8 repelling beads joined by 12 springs

Classical beads a to h move in three dimensions. Each of the springs ab, af, bc, be, bg, cd, cf, ch, de, ef, eh, fg has the energy r²/2, and each of the 28 pairs of beads adds 1/r², r being their distance. Springs can cross. Enclose the lowest energy E₀.

Bounds are rounded outwards (lower ones down, upper ones up), the best c down, and energies in other dimensions up. Unless stated otherwise, gaps come from the printed bounds.

For any w > 0, 1/r² ≥ m(w) − wr²/2 with m = √(2w), and equality at w = 2/r⁴. Giving each pair a weight w leaves Σ m(w) plus a quadratic form in the positions, with the matrix Ω = L − L(w), where L is the springs' graph Laplacian and L(w) that of the weights. So Ω ⪰ 0 proves E₀ ≥ Σ m(w).

Equal weights. The degrees are 2, 4, 4, 2, 4, 4, 2, 2, and det(λ − L) = λ(λ − 2)²(λ − 4)³(λ² − 8λ + 8). Its lowest nonzero root, 1.1716, must cover the eigenvalue 8w of L(w), so w = 0.1464 (rounded down) and E₀ ≥ 15.15.

Paths. There are 12, 12, 4 pairs at graph distances D = 1, 2, 3. Try w = c/D⁴. By Cauchy–Schwarz a pair's r² is at most D times the sum of r² along a shortest path, so it loads each spring there by c/D³, shared equally among such paths. The loads, divided by c, are
bc be cf ef: 1 + (5/2)/8 + 1/27 = 1.3495
ab af bg cd ch de eh fg: 1 + (7/4)/8 + 1/27 = 1.2558
Loads up to 1 keep Ω ⪰ 0, so c ≈ 0.7410. The unrounded c gives m ≈ 1.2174, 0.3043, 0.1353 and E₀ ≥ 18.80. Testing Ω directly allows c = 0.8189, for 19.76.

Free weights. E is convex in the Gram matrix of the beads, so its minimum in 7 dimensions is easy to find, and its unrounded distances give the best w, here rounded down.
pairs | D | r | w | m | r in 3D
ab af bg cd ch de eh fg | 1 | 1.326 | 0.646 | 1.1367 | 1.33
bc be cf ef | 1 | 1.378 | 0.555 | 1.0536 | 1.39
ac ae bd bh cg df eg fh | 2 | 2.088 | 0.105 | 0.4583 | 1.87–2.38
ag dh | 2 | 1.743 | 0.216 | 0.6573 | 1.68
bf ce | 2 | 1.304 | 0.692 | 1.1764 | 1.27
ad ah dg gh | 3 | 2.822 | 0.0315 | 0.2510 | 2.92
Ω has the diagonal 0.219, 0.696, 0.696, 0.219, 0.696, 0.696, 0.219, 0.219, and exact elimination finds only the positive pivots 0.219, 0.124, 0.03, 0.003, 0.005, 0.005, 0.001. So E₀ ≥ 21.64. Weights of 14 digits (<0.01 s) give 21.65, and with the best of 150 descents in 3D,
21.65 ≤ E₀ ≤ 21.78.

Relative to the upper bound, the gap is 30% with equal weights, 14% with paths, 9.3% with the best c and 0.60% with free weights. The relaxed optimum spans 5 dimensions (numerically), with Σx² = 7.49, 1.52, 1.52, 0.850, 0.850 along its principal axes. The trial has Σx² = 8.24, 2.22, 2.22. Of the gap, from unrounded values, 0.2% is the quadratic form Ω, and the tangents lose 99.8%, led by the rows of ac (91.5%), ag (2.9%) and bf (2.8%). The best energies found in 1D (31.85) and in 2D (23.24) obey the same bound.